Ground-state bootstrap of three coupled Kerr oscillators with two-photon driving

Bosonic modes a, b and c have, with no cut-off on the number of quanta,
  H = a†²a² + 2a†a + 0.25(a†² + a²) + b†²b² + 2b†b + 0.25(b†² + b²) + c†²c² + 2c†c + 0.25(c†² + c²) + 0.5(a†²b² + b†²a²) + 0.5(b†²c² + c†²b²).
Bound its lowest eigenvalue E₀ on both sides.

Bounds, including derived ones, are rounded outwards (lower ones down, upper ones up). Widths come from the printed numbers.

Means are taken in a ground state, averaged over c → −c, b → −b, a → −a, (a, c) → (c, a) and complex conjugation, so they are real. The equations of motion are
  [a, H] = 2a†a² + a†b² + 0.5a† + 2a
  [b, H] = b†a² + 2b†b² + b†c² + 0.5b† + 2b
  [c, H] = c†b² + 2c†c² + 0.5c† + 2c
Stationarity, ⟨[O, H]⟩ = 0, gives
  O = a²: 4⟨a†a³⟩ + 2⟨a†ab²⟩ + 6⟨a²⟩ + ⟨a†a⟩ + ⟨b²⟩ + 0.5 = 0
  O = b²: 2⟨b†a²b⟩ + 4⟨b†b³⟩ + 2⟨b†bc²⟩ + ⟨a²⟩ + 6⟨b²⟩ + ⟨b†b⟩ + ⟨c²⟩ + 0.5 = 0
  O = c²: 2⟨c†b²c⟩ + 4⟨c†c³⟩ + ⟨b²⟩ + 6⟨c²⟩ + ⟨c†c⟩ + 0.5 = 0
  O = b†²a²: 4⟨a†b†²a³⟩ − 2⟨a†²b†a²b⟩ − 4⟨b†³a²b⟩ − 2⟨b†c†²a²b⟩ + 2⟨a†b†²ab²⟩ − ⟨a†²a²⟩ − ⟨b†a²b⟩ − ⟨c†²a²⟩ + ⟨a†ab²⟩ + ⟨b†²b²⟩ − 0.5⟨a²⟩ + 0.5⟨b²⟩ = 0
  O = c†²b²: 2⟨b†c†²a²b⟩ + 4⟨b†c†²b³⟩ − 2⟨b†²c†b²c⟩ − 4⟨c†³b²c⟩ + 2⟨b†c†²bc²⟩ + ⟨c†²a²⟩ − ⟨b†²b²⟩ − ⟨c†b²c⟩ + ⟨b†bc²⟩ + ⟨c†²c²⟩ − 0.5⟨b²⟩ + 0.5⟨c²⟩ = 0
No operator lowers the ground energy, so ⟨O†[H, O]⟩ ≥ 0:
  O = a: −2⟨a†²a²⟩ − ⟨b†²a²⟩ − 0.5⟨a²⟩ − 2⟨a†a⟩ ≥ 0
  O = a†: 2⟨a†²a²⟩ + ⟨b†²a²⟩ + 0.5⟨a²⟩ + 6⟨a†a⟩ + 2 ≥ 0
  O = b: −⟨b†²a²⟩ − 2⟨b†²b²⟩ − ⟨c†²b²⟩ − 0.5⟨b²⟩ − 2⟨b†b⟩ ≥ 0
  O = b†: ⟨b†²a²⟩ + 2⟨b†²b²⟩ + ⟨c†²b²⟩ + 0.5⟨b²⟩ + 6⟨b†b⟩ + 2 ≥ 0
  O = a†a: −2⟨b†²a²⟩ − ⟨a²⟩ ≥ 0
  O = a†b: −⟨a†b†²a³⟩ + 2⟨a†²b†a²b⟩ + ⟨b†³a²b⟩ − 2⟨a†b†²ab²⟩ − ⟨a†c†²ab²⟩ + 0.5⟨b†a²b⟩ − ⟨b†²a²⟩ − 0.5⟨a†ab²⟩ + 4⟨a†b†ab⟩ − 2⟨b†²b²⟩ − ⟨c†²b²⟩ − 0.5⟨b²⟩ ≥ 0

For a short certificate, H equals −0.053 + Σ v†Gv, where the positive pivots of G's Gaussian elimination show that it is a sum of squares:
  v = (c², b², a², 1), G = [1, 0.5, 0, 0.104; 0.5, 1, 0.5, 0.133; 0, 0.5, 1, 0.104; 0.104, 0.133, 0.104, 0.02447], pivots ≈ 1.0, 0.75, 0.67, 0.0012
    v†Gv = a†²a² + 0.5(a†²b² + b†²a²) + b†²b² + 0.5(b†²c² + c†²b²) + c†²c² + 0.104(a†² + a²) + 0.133(b†² + b²) + 0.104(c†² + c²) + 0.02447
  v = (a, a†), G = [1.9892, 0.146; 0.146, 0.0108], pivots ≈ 2.0, 8.4×10⁻⁵
    v†Gv = 0.146(a†² + a²) + 2a†a + 0.0108
  v = (b, b†), G = [1.99307, 0.117; 0.117, 0.00693], pivots ≈ 2.0, 6.2×10⁻⁵
    v†Gv = 0.117(b†² + b²) + 2b†b + 0.00693
  v = (c, c†), G = [1.9892, 0.146; 0.146, 0.0108], pivots ≈ 2.0, 8.4×10⁻⁵
    v†Gv = 0.146(c†² + c²) + 2c†c + 0.0108
So E₀ ≥ −0.053.

By themselves, squares O†O with O above degree 2 add nothing, since their leading terms can't cancel. They count in the rows that impose both ⟨O†O⟩ ≥ 0 and ⟨O†[H, O]⟩ ≥ 0. The table has the least and greatest ⟨H⟩ that the constraints allow, for all O up to a degree, from exactly checked semidefinite duals. The width between them is relative to 0.0516, the best upper bound's gain over the best coherent state, whose energy is about 0.

constraints | free moments | lower | upper | width | seconds
squares only | 19 | −0.051612 | none | — | 0.08
both, degree 2 | 31 | −0.051612 | −0.05132 | 0.0057 | 0.2
both, degree 3 | 99 | −0.0515574747 | −0.0515574740 | 1.4×10⁻⁸ | 2

A trial state with 18 oscillator states a mode gives E₀ ≤ −0.0515574746.

With ⟨H⟩ at most the trial state's energy, the constraints bound other means, beside uncertified values.

mean of | certified at degree 3 | an optimum with squares only
a†a | [0.005430, 0.005431] | 0.0055
b†b | [0.003458, 0.003460] | 0.0035
a†²a² | [0.005463, 0.005464] | 0.0055
a†² + a² | [−0.14769, −0.14768] | −0.15
a†b†ab | [0.00001347, 0.00001366] | 0 within 10⁻⁴

The vacuum gives E₀ ≤ 0. On the Fock states |0, 0, 0⟩, |0, 0, 2⟩, |0, 2, 0⟩, |2, 0, 0⟩,
  H = [0, 0.25√2, 0.25√2, 0.25√2; 0.25√2, 6, 1, 0; 0.25√2, 1, 6, 1; 0.25√2, 0, 1, 6],
and the vector (1, −0.05, −0.04, −0.05) gives E₀ ≤ −0.05105. The variance of a + a† is in [0.8631, 0.8632], below the vacuum's 1. The covariance of a†a and b†b is negative, in [−0.00000533, −0.00000511].